A lower bound worked in full for GaH₂ with Ga–H1 at 1.9 Å, (3e, 4o)

The model geometry is C2v, with these bond lengths in Å: each Ga–H 1.60. Angle: H1–Ga–H2 120°. From there Ga–H1 is set to 1.9 Å, the pieces moving rigidly. H is the Coulomb Hamiltonian of 3 electrons in the 4 natural orbitals of a ²A′ CASSCF/cc-pVDZ solution, with 15 inner orbitals (11 a′, 4 a″) kept full.

Orbitals (Cs labels; main atomic weights; outer means beyond the valence shells):
1 (a′): σ(Ga–H1); H1 1s 51%, Ga 4p 26%
2 (a′): on Ga; Ga 4p 59%, Ga 4s 28%
3 (a′): σ*(Ga–H1); Ga 4p 45%, H1 1s 40%
4 (a″): outer

With E_pq = Σ_σ a†_pσ a_qσ, and leaving out the constant energy of the nuclei and inner orbitals, H = Σ h_pq E_pq + ½ Σ (pq|rs)(E_pq E_rs − δ_qr E_ps). The integrals below, rounded to whole millihartrees (mEh), define this finite model, whose lower bounds say nothing about the continuum. Those not related to them by permutation symmetry are zero.
h₁₁ = −1144, h₂₂ = −810, h₃₃ = −678, h₄₄ = −420, h₁₂ = 30, h₁₃ = 41, h₂₃ = −84
(11|11) = 462, (22|22) = 349, (33|33) = 465, (44|44) = 429, (11|22) = 273, (11|33) = 446, (11|44) = 426, (22|33) = 281, (22|44) = 269, (33|44) = 410
(12|12) = 41, (13|13) = 110, (14|14) = 76, (23|23) = 40, (24|24) = 12, (34|34) = 37
(11|12) = −55, (11|13) = −67, (11|23) = 70, (12|13) = 48, (12|22) = 31, (12|23) = −25, (12|33) = −56, (12|44) = −43, (13|22) = 11, (13|23) = −42, (13|33) = −82, (13|44) = −45, (14|24) = −9, (22|23) = −16, (23|33) = 66, (23|44) = 57, (24|34) = 13

Enclose its lowest doublet energy E by a trial state and a certificate short enough to check.

Energy bounds are rounded outwards (lower ones down, upper ones up), and floors on eigenvalues and the certificate's constant are rounded down. Gaps come from the printed energies.

The determinant Φ with occupations |2100⟩ has E₀ = 2h₁₁ + h₂₂ + (11|11) + 2(11|22) − (12|12) = −2131. These orthogonal functions have its spin:
E₃₁²Φ/2, with coupling to Φ (13|13) = 110, lies −2h₁₁ + 2h₃₃ − (11|11) + (33|33) − 2(11|22) + 2(22|33) + (12|12) − (23|23) = 952 above it
E₂₁E₃₁Φ, with coupling to Φ (12|13) = 48, lies −2h₁₁ + h₂₂ + h₃₃ − (11|11) + (22|22) − 2(11|22) + 2(22|33) + (12|12) − (23|23) = 704 above it
E₄₁²Φ/2, with coupling to Φ (14|14) = 76
E₃₁E₃₂Φ, with coupling to Φ (13|23) = −42
E₃₂E₂₁Φ, with squared norm 2 and coupling to Φ h₁₃ + (11|13) + (12|23) + (13|22) = −40
On Φ and these, H − E₀ has the lower triangle [0; 110, 952; 48, −34, 704; 76, 37, 13, 1436; −42, 40, 25, 0, 878; −40, 20, −89, 0, 56, 927]. The coefficients 1, −0.12, −0.07, −0.05, 0.05, 0.03 give E ≤ −2131 − 23.8357/1.0261 ≤ −2154.22. Full CI, which is numerically exact, gives E ≤ −2154.864, so the correlation energy E₀ − E is 23.864 mEh.

On 3 electrons, H is a sum over pairs of K = (h + h′)/2 + v, where h and h′ act on the pair's two electrons and v is their repulsion. A doublet has on average 1.5 singlet and 1.5 triplet pairs. Each costs at least K's lowest eigenvalue for its spin (the D condition). The normalized pair 11 has 2×(−1144)/2 + 462 = −682.0, and 12 has (−1144 − 810)/2 + 273 ± 41. Here are K's blocks, as rounded lower triangles, each with a floor on its eigenvalues that was proved by exact elimination.
Singlet 11, 12, 13, 22, 23, 33, 44: [−682.0; −56.6, −663.0; −65.8, 76.0, −355.0; 41.0, 65.1, −35.4, −461.0; 67.9, 6.5, −83.0, −82.0, −423.0; 110.0, −59.4, −87.0, 40.0, 33.9, −213.0; 76.0, −12.7, 0, 12.0, 18.4, 37.0, 9.0] ≥ −770.8
Singlet 14, 24, 34: [−280.0; −37.0, −334.0; −24.5, 28.0, −102.0] ≥ −353.7
Triplet 12, 13, 23: [−745.0; −20.0, −575.0; −56.5, 1.0, −503.0] ≥ −759.6
Triplet 14, 24, 34: [−432.0; −19.0, −358.0; −24.5, 2.0, −176.0] ≥ −438.7
So E ≥ −1.5×770.8 − 1.5×759.6 = −2295.6, a gap of 590% of the correlation energy.

Holes give the Q condition. The full shell has the Fock elements F₁₁ = −1144 + 462 + 2×273 − 41 + 2×446 − 110 + 2×426 − 76 = 1381, F₂₂ = −810 + 349 + 2×273 − 41 + 2×281 − 40 + 2×269 − 12 = 1092, F₃₃ = −678 + 465 + 2×446 − 110 + 2×281 − 40 + 2×410 − 37 = 1874, F₄₄ = −420 + 429 + 2×426 − 76 + 2×269 − 12 + 2×410 − 37 = 2094, F₁₂ = −141, F₁₃ = −151 and F₂₃ = 159, and the energy tr(h + F) = 3389. Its 5 holes have −F for h and the same repulsion, and form 4 singlet and 6 triplet pairs.
Singlet 11, 12, 13, 22, 23, 33, 44: [−228.5; −27.9, −304.3; −41.4, 78.3, −257.8; 41.0, 93.7, −35.4, −197.0; 67.9, 23.8, −62.8, −78.8, −420.5; 110.0, −59.4, −62.6, 40.0, 37.1, −472.0; 76.0, −12.7, 0, 12.0, 18.4, 37.0, −618.0] ≥ −635.2
Singlet 14, 24, 34: [−366.8; −16.8, −515.5; −7.3, 30.3, −545.0] ≥ −564.0
Triplet 12, 13, 23: [−386.3; −17.8, −477.8; −73.8, 21.3, −500.5] ≥ −539.0
Triplet 14, 24, 34: [−518.8; 1.3, −539.5; −7.3, 4.3, −619.0] ≥ −619.8
So E ≥ 3389 − 4×635.2 − 6×619.8 = −2870.6, a gap of 2999%.

Subtracting squares first does better. Let γ_pq = ⟨E_pq⟩ and Γ_pq,rs = Σ_στ ⟨a†_pσ a†_qτ a_sτ a_rσ⟩ = Γ_qp,sr = Γ_rs,pq in a real state, so that ⟨H⟩ = Σ h_pq γ_pq + ½ Σ (pr|qs) Γ_pq,rs. ‖B‖² is ⟨B†B⟩ summed over any spin components, P†_pq = a†_p↑a†_q↓ + a†_q↑a†_p↓ (one term if p = q), and σ_pq = a†_p σ a_q with Pauli's matrices.
s₁ = ‖P†₁₁ − 0.75P†₁₃ + 0.57P†₂₂ + 0.13P†₃₃‖² = 2.4668 − 1.5625γ₁₁ − 0.3249γ₂₂ − 0.5794γ₃₃ + 1.695γ₁₃ + 0.5Γ₁₁,₁₁ + 0.5625Γ₁₃,₁₃ + 0.5625Γ₁₃,₃₁ + 0.16245Γ₂₂,₂₂ + 0.00845Γ₃₃,₃₃ − 1.5Γ₁₁,₁₃ + 0.57Γ₁₁,₂₂ + 0.13Γ₁₁,₃₃ − 0.855Γ₁₃,₂₂ − 0.195Γ₁₃,₃₃ + 0.0741Γ₂₂,₃₃
s₂ = ‖P†₁₂ + 0.99P†₂₂ + 0.94P†₁₃ − 0.13P†₂₃‖² = 4.7811 − 1.8836γ₁₁ − 1.997γ₂₂ − 0.9005γ₃₃ − 1.7356γ₁₂ + 0.26γ₁₃ − 1.6226γ₂₃ + Γ₁₂,₁₂ + Γ₁₂,₂₁ + 0.8836Γ₁₃,₁₃ + 0.8836Γ₁₃,₃₁ + 0.49005Γ₂₂,₂₂ + 0.0169Γ₂₃,₂₃ + 0.0169Γ₂₃,₃₂ + 1.88Γ₁₂,₁₃ + 1.98Γ₁₂,₂₂ − 0.26Γ₁₂,₂₃ + 1.88Γ₁₂,₃₁ − 0.26Γ₁₂,₃₂ + 1.8612Γ₁₃,₂₂ − 0.2444Γ₁₃,₂₃ − 0.2444Γ₁₃,₃₂ − 0.2574Γ₂₂,₂₃
s₃ = ‖P†₁₁ − 0.35P†₁₂ + 0.14P†₃₃ + 0.12P†₂₃‖² = 1.2934 − 1.1225γ₁₁ − 0.1369γ₂₂ − 0.034γ₃₃ + 0.7γ₁₂ + 0.084γ₁₃ − 0.0336γ₂₃ + 0.5Γ₁₁,₁₁ + 0.1225Γ₁₂,₁₂ + 0.1225Γ₁₂,₂₁ + 0.0144Γ₂₃,₂₃ + 0.0144Γ₂₃,₃₂ + 0.0098Γ₃₃,₃₃ − 0.7Γ₁₁,₁₂ + 0.24Γ₁₁,₂₃ + 0.14Γ₁₁,₃₃ − 0.084Γ₁₂,₂₃ − 0.084Γ₁₂,₃₂ − 0.098Γ₁₂,₃₃ + 0.0336Γ₂₃,₃₃
s₄ = ‖σ₁₃ + 0.72σ₁₁ − 0.13σ₃₁ − 0.07σ₂₁‖² = 1.6206γ₁₁ + 3γ₃₃ + 4.32γ₁₃ − 1.5552Γ₁₁,₁₁ − 0.0098Γ₁₂,₁₂ − 0.0049Γ₁₂,₂₁ − 2.0338Γ₁₃,₁₃ − 1.0169Γ₁₃,₃₁ + 0.3024Γ₁₁,₁₂ − 3.7584Γ₁₁,₁₃ + 0.42Γ₁₁,₂₃ + 0.78Γ₁₁,₃₃ − 0.0364Γ₁₂,₁₃ − 0.0182Γ₁₂,₃₁
s₅ = ‖σ₃₃ + 0.72σ₂₃ − 0.22σ₁₁ + 0.02σ₃₁‖² = 0.1464γ₁₁ + 4.5552γ₃₃ + 0.12γ₁₃ − 0.1452Γ₁₁,₁₁ + 0.4392Γ₁₃,₁₃ + 0.8796Γ₁₃,₃₁ − 1.0368Γ₂₃,₂₃ − 0.5184Γ₂₃,₃₂ − 3Γ₃₃,₃₃ + 0.0264Γ₁₁,₁₃ + 0.3168Γ₁₂,₁₃ + 0.6336Γ₁₂,₃₁ − 0.0864Γ₁₂,₃₃ − 0.12Γ₁₃,₃₃ − 4.32Γ₂₃,₃₃
s₆ = ‖σ₄₄‖² = 3γ₄₄ − 3Γ₄₄,₄₄
s₇ = ‖P†₂₂ − 0.53P†₁₃ − 0.47P†₁₂ + 0.1P†₂₃‖² = 2.0236 − 0.5018γ₁₁ − 1.2309γ₂₂ − 0.2909γ₃₃ + 1.046γ₁₂ + 0.094γ₁₃ − 0.6982γ₂₃ + 0.2209Γ₁₂,₁₂ + 0.2209Γ₁₂,₂₁ + 0.2809Γ₁₃,₁₃ + 0.2809Γ₁₃,₃₁ + 0.5Γ₂₂,₂₂ + 0.01Γ₂₃,₂₃ + 0.01Γ₂₃,₃₂ + 0.4982Γ₁₂,₁₃ − 0.94Γ₁₂,₂₂ − 0.094Γ₁₂,₂₃ + 0.4982Γ₁₂,₃₁ − 0.094Γ₁₂,₃₂ − 1.06Γ₁₃,₂₂ − 0.106Γ₁₃,₂₃ − 0.106Γ₁₃,₃₂ + 0.2Γ₂₂,₂₃
s₈ = ‖E₁₄ + 0.07E₄₁‖² = 0.0049γ₁₁ + γ₄₄ + 1.0049Γ₁₄,₄₁ + 0.14Γ₁₁,₄₄

In ⟨H⟩ − 70s₁ − 24s₂ − 172.5s₃ − 18s₄ − 46.8s₅ − 101.1s₆ − 13s₇ − 122.7s₈, these coefficients change:
constant: −2.4668×70 − 4.7811×24 − 1.2934×172.5 − 2.0236×13 ≥ −536.85
γ₁₁: −1144 + 1.5625×70 + 1.8836×24 + 1.1225×172.5 − 1.6206×18 − 0.1464×46.8 + 0.5018×13 − 0.0049×122.7 ≈ −825.89
γ₂₂: −810 + 0.3249×70 + 1.997×24 + 0.1369×172.5 + 1.2309×13 ≈ −699.71
γ₃₃: −678 + 0.5794×70 + 0.9005×24 + 0.034×172.5 − 3×18 − 4.5552×46.8 + 0.2909×13 ≈ −873.37
γ₄₄: −420 − 3×101.1 − 122.7 = −846
γ₁₂: 60 + 1.7356×24 − 0.7×172.5 − 1.046×13 ≈ −32.69
γ₁₃: 82 − 1.695×70 − 0.26×24 − 0.084×172.5 − 4.32×18 − 0.12×46.8 − 0.094×13 ≈ −141.98
γ₂₃: −168 + 1.6226×24 + 0.0336×172.5 + 0.6982×13 ≈ −114.19
Γ₁₁,₁₁: 231 − 0.5×70 − 0.5×172.5 + 1.5552×18 + 0.1452×46.8 ≈ 144.54
Γ₁₂,₁₂: 273 − 24 − 0.1225×172.5 + 0.0098×18 − 0.2209×13 ≈ 225.17
Γ₁₂,₂₁: 41 − 24 − 0.1225×172.5 + 0.0049×18 − 0.2209×13 ≈ −6.91
Γ₁₃,₁₃: 446 − 0.5625×70 − 0.8836×24 + 2.0338×18 − 0.4392×46.8 − 0.2809×13 ≈ 397.82
Γ₁₃,₃₁: 110 − 0.5625×70 − 0.8836×24 + 1.0169×18 − 0.8796×46.8 − 0.2809×13 ≈ 22.91
Γ₁₄,₄₁: 76 − 1.0049×122.7 ≈ −47.3
Γ₂₂,₂₂: 174.5 − 0.16245×70 − 0.49005×24 − 0.5×13 ≈ 144.87
Γ₂₃,₂₃: 281 − 0.0169×24 − 0.0144×172.5 + 1.0368×46.8 − 0.01×13 ≈ 326.5
Γ₂₃,₃₂: 40 − 0.0169×24 − 0.0144×172.5 + 0.5184×46.8 − 0.01×13 ≈ 61.24
Γ₃₃,₃₃: 232.5 − 0.00845×70 − 0.0098×172.5 + 3×46.8 ≈ 370.62
Γ₄₄,₄₄: 214.5 + 3×101.1 = 517.8
Γ₁₁,₁₂: −110 + 0.7×172.5 − 0.3024×18 ≈ 5.31
Γ₁₁,₁₃: −134 + 1.5×70 + 3.7584×18 − 0.0264×46.8 ≈ 37.42
Γ₁₁,₂₂: 41 − 0.57×70 = 1.1
Γ₁₁,₂₃: 96 − 0.24×172.5 − 0.42×18 = 47.04
Γ₁₁,₃₃: 110 − 0.13×70 − 0.14×172.5 − 0.78×18 = 62.71
Γ₁₁,₄₄: 76 − 0.14×122.7 ≈ 58.82
Γ₁₂,₁₃: 140 − 1.88×24 + 0.0364×18 − 0.3168×46.8 − 0.4982×13 ≈ 74.23
Γ₁₂,₂₂: 62 − 1.98×24 + 0.94×13 = 26.7
Γ₁₂,₂₃: −50 + 0.26×24 + 0.084×172.5 + 0.094×13 ≈ −28.05
Γ₁₂,₃₁: 96 − 1.88×24 + 0.0182×18 − 0.6336×46.8 − 0.4982×13 ≈ 15.08
Γ₁₂,₃₂: 22 + 0.26×24 + 0.084×172.5 + 0.094×13 ≈ 43.95
Γ₁₂,₃₃: −84 + 0.098×172.5 + 0.0864×46.8 ≈ −63.05
Γ₁₃,₂₂: −50 + 0.855×70 − 1.8612×24 + 1.06×13 ≈ −21.04
Γ₁₃,₂₃: −112 + 0.2444×24 + 0.106×13 ≈ −104.76
Γ₁₃,₃₂: −84 + 0.2444×24 + 0.106×13 ≈ −76.76
Γ₁₃,₃₃: −164 + 0.195×70 + 0.12×46.8 ≈ −144.73
Γ₂₂,₂₃: −32 + 0.2574×24 − 0.2×13 ≈ −28.42
Γ₂₂,₃₃: 40 − 0.0741×70 ≈ 34.81
Γ₂₃,₃₃: 132 − 0.0336×172.5 + 4.32×46.8 = 328.38
Sharing each, unrounded, among its equal moments gives new integrals, and a new K.
Singlet 11, 12, 13, 22, 23, 33, 44: [−536.81; −7.81, −544.54; −23.74, 16.11, −428.90; 1.10, 7.32, −14.88, −409.98; 33.26, −27.54, −98.93, −60.47, −398.80; 62.71, −44.58, −152.54, 34.81, 191.83, −132.13; 58.82, −12.73, 0, 12.00, 18.38, 37.00, 189.60] ≥ −550.40
Singlet 14, 24, 34: [−457.24; −60.17, −491.86; −80.49, 41.45, −412.68] ≥ −540.71
Triplet 12, 13, 23: [−530.71; 1.03, −474.71; −0.51, −22.17, −521.28] ≥ −530.75
Triplet 14, 24, 34: [−362.64; −42.17, −515.86; −80.49, 15.45, −486.68] ≥ −530.64
So E ≥ −536.85 − 1.5×550.40 − 1.5×530.75 ≥ −2158.58, a gap of 16%, and with the short trial state −2158.58 ≤ E ≤ −2154.22.

What each square buys, with the weights optimized afresh each time:
square | E ≥ with those up to it | E ≥ with all but it
s₁ | −2253.8 | −2178.4
s₂ | −2189.1 | −2171.9
s₃ | −2177.4 | −2187.3
s₄ | −2172.7 | −2169.2
s₅ | −2163.4 | −2162.4
s₆ | −2160.2 | −2160.0
s₇ | −2159.0 | −2159.7
s₈ | −2158.5 | −2159.0

A semidefinite program over all squares of aa, a†a† and a†a (DQG) certifies −2155.270 (a gap of 1.7%, in 0.02 s). Adding T1 and T2′, the sums of two squares of cubic operators whose three-electron terms cancel, gives −2154.865 (exact but for rounding).